The curvature of the energy in N for the spin-1/2 XXZ model on a strip of three triangles

The bonds ⟨ij⟩ are 1–2, 1–3, 2–3, 2–4, 3–4, 3–5, 4–5. H = Σ J [Δ SᵢᶻSⱼᶻ − SᵢˣSⱼˣ − SᵢʸSⱼʸ], in the sector whose total Sᶻ is N below its maximum. With E(N) the lowest eigenvalue, is G = E(N + 1) + E(N − 1) − 2E(N) positive?
  (a) N = 2; J = 4; Δ = −1/2
  (b) N = 2; J = 4; Δ = 1

Bounds are rounded outwards (lower ones down, upper ones up). Percentages come from the rounded numbers as printed.

(a) Take N = 1. No off-diagonal element is positive, so by Perron–Frobenius some ground state is nonnegative and has every symmetry. Up to the site permutation (1 5)(2 4), the amplitudes (with their weights) are ψ₁ on ↓↑↑↑↑ (2), ψ₂ on ↑↓↑↑↑ (2), ψ₃ on ↑↑↓↑↑ (1). The weight w counts the configurations that share an amplitude. H is symmetric for the squared norm Σ wψ², and ⟨H⟩ = Σ wψ(Hψ)/Σ wψ². On the amplitudes, H acts as
  (Hψ)₁ = −(3/2)ψ₁ − 2ψ₂ − 2ψ₃
  (Hψ)₂ = −2ψ₁ − (5/2)ψ₂ − 2ψ₃
  (Hψ)₃ = −4ψ₁ − 4ψ₂ + (1/2)ψ₃
For any positive ψ, the lowest level is a weighted average of the entry-by-entry ratios Hψ/ψ, as the overlap of ψ with that nonnegative ground state shows. So the least ratio is a lower bound (Barta), while ⟨H⟩ is an upper bound. ψ = (30, 35, 38) gives Hψ = (−191, −447/2, −241), with ratios of about −6.37, −6.39, −6.34. The least gives E(1) ≥ −447/70 ≥ −6.3858, and ⟨H⟩ = (−11460 − 15645 − 9158)/(1800 + 2450 + 1444) ≤ −6.3686.

Take N = 2. The amplitudes (with their weights) are ψ₁ on ↓↓↑↑↑ (2), ψ₂ on ↓↑↓↑↑ (2), ψ₃ on ↓↑↑↓↑ (2), ψ₄ on ↓↑↑↑↓ (1), ψ₅ on ↑↓↓↑↑ (2), ψ₆ on ↑↓↑↓↑ (1). Now
  (Hψ)₁ = −(1/2)ψ₁ − 2ψ₂ − 2ψ₃ − 2ψ₅
  (Hψ)₂ = −2ψ₁ + (1/2)ψ₂ − 2ψ₃ − 2ψ₄ − 2ψ₅
  (Hψ)₃ = −2ψ₁ − 2ψ₂ + (3/2)ψ₃ − 2ψ₄ − 2ψ₅ − 2ψ₆
  (Hψ)₄ = −4ψ₂ − 4ψ₃ + (1/2)ψ₄
  (Hψ)₅ = −2ψ₁ − 2ψ₂ − 2ψ₃ − (1/2)ψ₅ − 2ψ₆
  (Hψ)₆ = −4ψ₃ − 4ψ₅ + (1/2)ψ₆
ψ = (23, 26, 29, 27, 29, 28) gives Hψ = (−359/2, −203, −445/2, −413/2, −453/2, −218), with ratios of about −7.80, −7.81, −7.67, −7.65, −7.81, −7.79. The least gives E(2) ≥ −453/58 ≥ −7.8104, and ⟨H⟩ = (−8257 − 10556 − 12905 − 11151/2 − 13137 − 6104)/(1058 + 1352 + 1682 + 729 + 1682 + 784) ≤ −7.7582.

Take N = 3. The amplitudes (with their weights) are ψ₁ on ↓↓↓↑↑ (2), ψ₂ on ↓↓↑↓↑ (2), ψ₃ on ↓↓↑↑↓ (2), ψ₄ on ↓↑↓↓↑ (2), ψ₅ on ↓↑↓↑↓ (1), ψ₆ on ↑↓↓↓↑ (1). Now
  (Hψ)₁ = −(1/2)ψ₁ − 2ψ₂ − 2ψ₃ − 2ψ₄
  (Hψ)₂ = −2ψ₁ + (1/2)ψ₂ − 2ψ₃ − 2ψ₄ − 2ψ₆
  (Hψ)₃ = −2ψ₁ − 2ψ₂ − (1/2)ψ₃ − 2ψ₄ − 2ψ₅
  (Hψ)₄ = −2ψ₁ − 2ψ₂ − 2ψ₃ + (3/2)ψ₄ − 2ψ₅ − 2ψ₆
  (Hψ)₅ = −4ψ₃ − 4ψ₄ + (1/2)ψ₅
  (Hψ)₆ = −4ψ₂ − 4ψ₄ + (1/2)ψ₆
ψ = (23, 26, 29, 29, 28, 27) gives Hψ = (−359/2, −203, −453/2, −445/2, −218, −413/2), with ratios of about −7.80, −7.81, −7.81, −7.67, −7.79, −7.65. The least gives E(3) ≥ −453/58 ≥ −7.8104, and ⟨H⟩ = (−8257 − 10556 − 13137 − 12905 − 6104 − 11151/2)/(1058 + 1352 + 1682 + 1682 + 784 + 729) ≤ −7.7582.

Hence G ≥ −7.8104 − 6.3858 − 2·(−7.7582) = 1.3202 and G ≤ −7.7582 − 6.3686 − 2·(−7.8104) = 1.494, a range of 13% of the uncertified numerical value 1.390. So G > 0, and at any chemical potential μ strictly between −1.3724 and −0.0522, E − μN is lower at N = 2 than at 1 or 3.

(b) Take N = 1. Up to the site permutation (1 5)(2 4), the amplitudes (with their weights) are ψ₁ on ↓↑↑↑↑ (2), ψ₂ on ↑↓↑↑↑ (2), ψ₃ on ↑↑↓↑↑ (1). Now
  (Hψ)₁ = 3ψ₁ − 2ψ₂ − 2ψ₃
  (Hψ)₂ = −2ψ₁ − ψ₂ − 2ψ₃
  (Hψ)₃ = −4ψ₁ − 4ψ₂ − ψ₃
ψ = (13, 21, 32) gives Hψ = (−67, −111, −168), with ratios of about −5.15, −5.29, −5.25. The least gives E(1) ≥ −37/7 ≥ −5.2858, and ⟨H⟩ = (−1742 − 4662 − 5376)/(338 + 882 + 1024) = −2945/561 ≤ −5.2495.

Take N = 2. The amplitudes (with their weights) are ψ₁ on ↓↓↑↑↑ (2), ψ₂ on ↓↑↓↑↑ (2), ψ₃ on ↓↑↑↓↑ (2), ψ₄ on ↓↑↑↑↓ (1), ψ₅ on ↑↓↓↑↑ (2), ψ₆ on ↑↓↑↓↑ (1). Now
  (Hψ)₁ = ψ₁ − 2ψ₂ − 2ψ₃ − 2ψ₅
  (Hψ)₂ = −2ψ₁ − ψ₂ − 2ψ₃ − 2ψ₄ − 2ψ₅
  (Hψ)₃ = −2ψ₁ − 2ψ₂ − 3ψ₃ − 2ψ₄ − 2ψ₅ − 2ψ₆
  (Hψ)₄ = −4ψ₂ − 4ψ₃ − ψ₄
  (Hψ)₅ = −2ψ₁ − 2ψ₂ − 2ψ₃ − 5ψ₅ − 2ψ₆
  (Hψ)₆ = −4ψ₃ − 4ψ₅ − ψ₆
ψ = (16, 23, 34, 24, 36, 29) gives Hψ = (−170, −243, −358, −252, −384, −309), with ratios of about −10.625, −10.57, −10.53, −10.5, −10.67, −10.66. The least gives E(2) ≥ −32/3 ≥ −10.6667, and ⟨H⟩ = (−5440 − 11178 − 24344 − 6048 − 27648 − 8961)/(512 + 1058 + 2312 + 576 + 2592 + 841) ≤ −10.5967.

Take N = 3. The amplitudes (with their weights) are ψ₁ on ↓↓↓↑↑ (2), ψ₂ on ↓↓↑↓↑ (2), ψ₃ on ↓↓↑↑↓ (2), ψ₄ on ↓↑↓↓↑ (2), ψ₅ on ↓↑↓↑↓ (1), ψ₆ on ↑↓↓↓↑ (1). Now
  (Hψ)₁ = ψ₁ − 2ψ₂ − 2ψ₃ − 2ψ₄
  (Hψ)₂ = −2ψ₁ − ψ₂ − 2ψ₃ − 2ψ₄ − 2ψ₆
  (Hψ)₃ = −2ψ₁ − 2ψ₂ − 5ψ₃ − 2ψ₄ − 2ψ₅
  (Hψ)₄ = −2ψ₁ − 2ψ₂ − 2ψ₃ − 3ψ₄ − 2ψ₅ − 2ψ₆
  (Hψ)₅ = −4ψ₃ − 4ψ₄ − ψ₅
  (Hψ)₆ = −4ψ₂ − 4ψ₄ − ψ₆
ψ = (16, 23, 36, 34, 29, 24) gives Hψ = (−170, −243, −384, −358, −309, −252), with ratios of about −10.625, −10.57, −10.67, −10.53, −10.66, −10.5. The least gives E(3) ≥ −32/3 ≥ −10.6667, and ⟨H⟩ = (−5440 − 11178 − 27648 − 24344 − 8961 − 6048)/(512 + 1058 + 2592 + 2312 + 841 + 576) ≤ −10.5967.

Hence G ≥ −10.6667 − 5.2858 − 2·(−10.5967) = 5.2409 and G ≤ −10.5967 − 5.2495 − 2·(−10.6667) = 5.4872, a range of 4.6% of the numerical value 5.348. So G > 0, and at any chemical potential μ strictly between −5.3109 and −0.07, E − μN is lower at N = 2 than at 1 or 3.